Rotational levels of ²⁸Si¹⁹F⁺ up to J = 80

For the ¹Σ⁺ state of ²⁸Si¹⁹F⁺, let ρ = r/(1.538 Å) > 0 be the scaled bond length and z = 1 − 1/ρ. At rotational quantum number J, in cm⁻¹,

H_J = 0.6298(−d²/dρ² + J(J + 1)/ρ²) + V, V = 435200z² − 405000z³ − 230000z⁴ − 437000z⁵ + 8000000z⁶.

The constant B = 0.6298 belongs to the reduced mass 11.315 u. V was fitted to CCSD(T)/def2-TZVPP energies from 1.35 to 1.85 Å (rms error 3 cm⁻¹ about its unrounded minimum) and made to keep a single well outside that range; the rounded numbers define H_J.

Bound the lowest eigenvalue E(J) for J ≤ 80, and the rotational constant B₀ = 0.6298⟨1/ρ²⟩ of the J = 0 state. All claims are about this model, not about experiment.

Bounds, including the coefficients of linear ones, the range of B₀'s percentage change and any figure marked "at least", are rounded outwards (lower ones down, upper ones up). Gaps and percentages come from the printed numbers.

By Sturm's theorem V ≥ 343600(z − 0.00024)² − 0.1 for all z < 1. The right side is Kratzer's potential, 343600/ρ² − 687035.1/ρ + 343435. Its 1/ρ² term joins the centrifugal one, leaving a Coulomb problem at any J. With g = 343600/0.6298 = 545570.022 and n = ½ + √(g + (J + ½)²),

E(J) ≥ 343600·0.99976²·(1 − g/n²) − 0.1.

At J = 0, n = 739.127289 and E ≥ 464; at J = 80, n = 743.500856 and E ≥ 4487. The curve 343000z² − 1, also under V and with its own g = 544617.339, gives a lower bound β on the next level when n is raised by 1.

Trial functions ρ^p exp(−bρ) have rational moments. For J = 0 take p = 831.7 and b = 830, so that (1663.4 − k)⟨zᵏ⁺¹⟩ = (3.4 − 2k)⟨zᵏ⟩ + k⟨zᵏ⁻¹⟩ and ⟨z⟩ = 0.00204, ⟨z²⟩ = 0.000603261, ⟨z³⟩ = 2.24×10⁻⁶, ⟨z⁴⟩ = 1.09×10⁻⁶, ⟨z⁵⟩ = 2.39×10⁻⁹ and ⟨z⁶⟩ = 3.27×10⁻⁹. The kinetic energy is 0.6298·830²/1662.4 = 260.990 and ⟨V⟩ = 262.539 − 0.908 − 0.250 − 0.001 + 0.026. The sum ε, rounded up below, is an upper bound, and with the variance σ² Temple's lower bound is ε − σ²/(β − ε).

J | Kratzer's bound | p | b | ε | σ² | β | Temple's bound
0 | 464 | 831.7 | 830 | 522.40 | 216 | 1389 | 522.14
20 | 728 | 830.2 | 828 | 785.83 | 218 | 1651 | 785.57
40 | 1491 | 828.7 | 825 | 1549.22 | 219 | 2412 | 1548.95
60 | 2748 | 826.1 | 820 | 2807.21 | 219 | 3665 | 2806.95
80 | 4487 | 823.45 | 814 | 4551.00 | 218 | 5397 | 4550.73

At J = 80 the gap between the bounds, relative to the rotational energy 4029, is 1.6% with Kratzer's curve (200 ms) and 0.0067% with Temple's (70 ms, given β). Mixing in the powers ρ^(p−2) to ρ^(p+2) gives [4550.91920, 4550.91930], or 2.5×10⁻⁶% (5 ms, given β, p and b), and with ρ^(p−4) to ρ^(p+4) the gap is 2.5×10⁻⁷% (7 ms). Those nine functions give 522.32616 ≤ E(0) ≤ 522.32617, 785.75804 ≤ E(20) ≤ 785.75805, 1549.14101 ≤ E(40) ≤ 1549.14102, 2807.13842 ≤ E(60) ≤ 2807.13843 and 4550.91928 ≤ E(80) ≤ 4550.91929.

H_J is linear in λ = J(J + 1), so E is a minimum of linear functions and concave in λ. It lies above the chord from λ = 0 to 6480, and below the line given by the J = 0 trial function, whose ⟨1/ρ²⟩ is 1660²/(1663.4·1662.4). For all 81 values of J at once,

522.32 + 0.621696λ ≤ E(J) ≤ 522.4 + 0.627606λ.

At J = 40 (λ = 1640) this reads 1541.90144 ≤ E ≤ 1551.67384. The chord loses 7.2 there, against 58 for Kratzer's curve.

B₀ is the slope at λ = 0, so it lies between the slopes of the chords on either side. The operator is just as well defined for the unphysical λ = ±¼. Thirteen functions give E ≥ 522.169266176 at λ = −¼, E ≤ 522.326166657 at 0 and E ≥ 522.483067023 at ¼, so 0.62760146 ≤ B₀ ≤ 0.62760193. Zero-point motion thus changes the rotational constant of ²⁸Si¹⁹F⁺ by −0.3491% to −0.3490%. Dunham's first-order estimate, with ω = 2√(0.6298·435200) and a₁ = −405000/435200 − 2, is B + 3B²(1 + a₁)/ω = 0.62760596, too high by at least 4.0×10⁻⁶.

Concavity also makes the rigid rotor E(0) + B₀λ an upper bound. Its certified excess, beside the usual centrifugal estimate (0.6298²/435200)λ², is:

J | excess | estimate
20 | [0.16072, 0.16095] | 0.160774
40 | [2.45153, 2.45233] | 2.451343
60 | [12.2090, 12.2109] | 12.2089579
80 | [38.2643, 38.2674] | 38.27070

At J = 80 the estimate is too high by at least 0.0033.

Gaps and ratios use the printed bounds unless stated. Intermediate decimals and uncertified values are each rounded from full precision.